A particle in a nonomino with one partition

A B · ·
C D E ·
F G H I

A to I are unit squares. A wall of zero thickness stands between D and G. Bound the lowest eigenvalue λ of the continuum −∇² in the lettered region, with ψ = 0 on its walls. Then bound the probabilities of some well-occupied squares.

Bounds, including those on probabilities, are rounded outwards (lower ones down, upper ones up). Gaps and the probabilities' ranges come from the printed bounds.

Enlarging the region lowers λ, so the enclosing 4×3 box gives λ ≥ π²(1/16 + 1/9) ≥ 1.713. Rounding it into a disc of the same area 9 also lowers it (Faber–Krahn), so λ ≥ 2.4048²π/9 ≥ 2.018. Along a wall-to-wall chord of length ℓ, the kinetic energy is at least π²/ℓ² per unit probability. Summed over the axis-parallel chords through a point, 1/ℓ² is 1/16 + 1/9 = 25/144 in F; 1/9 + 1/9 = 2/9 in C; 1/16 + 1/4 = 5/16 in H; 1/9 + 1/4 = 13/36 in A, D and E; 1/4 + 1/4 = 1/2 in B; 1/16 + 1 = 17/16 in G and I. So λ ≥ 25π²/144 ≥ 1.713.

The inscribed 2×2 rectangle ABCD gives λ ≤ π²/2 ≤ 4.935. A better trial state mixes the normalized ground states of three rectangles, each extended by zero: u₁ on ABCD (2×2, level 4.935), u₂ on ACF (1×3, level 10.97) and u₃ on CDE (3×1, level 10.97). Where they overlap, (∫uᵢuⱼ, ∫∇uᵢ·∇uⱼ) is (0.486, 1.74) for u₁u₂ and u₁u₃; (0.256, 0.563) for u₂u₃. These are rounded to the safe side, and ψ = 10u₁ + u₂ + u₃ has ∫ψ² ≥ 121.952 and ∫|∇ψ|² ≤ 586.166, so λ ≤ 4.807.

Hersch's method gives each shared edge its own number p, and adds p∫ψ² over that edge to the energy on one side and −p∫ψ² on the other, which changes nothing in total. Each square then separates into intervals with these Robin coefficients at their ends (∞ at walls), and λ is at least the lowest square's level. The table gives each interval's two coefficients and its ground state, with rounded constants and coordinates measured within the square, and adds up the exact levels, each rounded down.

square | x ends: ground state | y ends: ground state | level ≥
A | (∞, −0.3): sin(1.35x) | (−0.1, ∞): sin(1.50(1−y)) | 1.82 + 2.26 = 4.08
B | (0.3, ∞): sin(1.74(1−x)) | (−0.6, ∞): sin(1.05(1−y)) | 3.03 + 1.10 = 4.13
C | (∞, 0.2): sin(1.69x) | (1.4, 0.1): cos(1.03y − 0.94) | 2.85 + 1.06 = 3.91
D | (−0.2, 0.9): cos(0.648x + 0.30) | (∞, 0.6): sin(1.88y) | 0.41 + 3.53 = 3.94
E | (−0.9, ∞): sin(0.542(1−x)) | (0.7, ∞): sin(1.92(1−y)) | 0.29 + 3.68 = 3.97
F | (∞, 2.1): sin(2.31x) | (∞, −1.4): sinh(1.14y) | 5.33 − 1.31 = 4.02
G | (−2.1, −1.9): cosh(2.41(1−x) − 1.1) | (∞, ∞): sin(πy) | −5.81 + 9.86 = 4.05
H | (1.9, 2.4): cos(1.76x − 0.82) | (∞, −0.7): sin(0.921y) | 3.10 + 0.84 = 3.94
I | (−2.4, ∞): sinh(2.36(1−x)) | (∞, ∞): sin(πy) | −5.56 + 9.86 = 4.30

Hence λ ≥ 3.91, set by C. Subdividing tightens this. Each row below uses the optimal p on its grid for the lower bound, and Rayleigh–Ritz with piecewise biquadratic functions for the upper one. Graded parts grow as 1:3:5:… from both ends.

parts per side | numbers p | functions | lower | upper | gap/upper | time
1 | 10 | 20 | 4.00 | 4.55 | 12% | 7 ms
2 equal | 56 | 112 | 4.19 | 4.47 | 6.3% | 10 ms
4 equal | 256 | 512 | 4.30 | 4.44 | 3.2% | 30 ms
8 equal | 1088 | 2176 | 4.361 | 4.428 | 1.5% | 0.1 s
8 graded | 1088 | 2176 | 4.389 | 4.419 | 0.68% | 0.1 s
16 graded | 4480 | 8960 | 4.4079 | 4.4168 | 0.20% | 0.5 s

The certificate's 3.91 closes 79% of the gap between Faber–Krahn's 2.018 and the upper bound 4.4168.

Add a potential ±v where the ground state has probability P. As a trial state it gives λ(±v) ≤ λ ± vP, so with λ ≤ 4.4168, Hersch's lower bounds on λ(+v) and λ(−v) confine P.

place | v | λ(+v) ≥ | λ(−v) ≥ | proved range of P | best trial state
D | 1 | 4.6745 | 4.0922 | 25.7% to 32.5% | 29.0%
C | 1 | 4.6587 | 4.1054 | 24.1% to 31.2% | 27.6%
B | 1 | 4.5931 | 4.1832 | 17.6% to 23.4% | 20.5%
A | 1 | 4.5777 | 4.1991 | 16.0% to 21.8% | 19.0%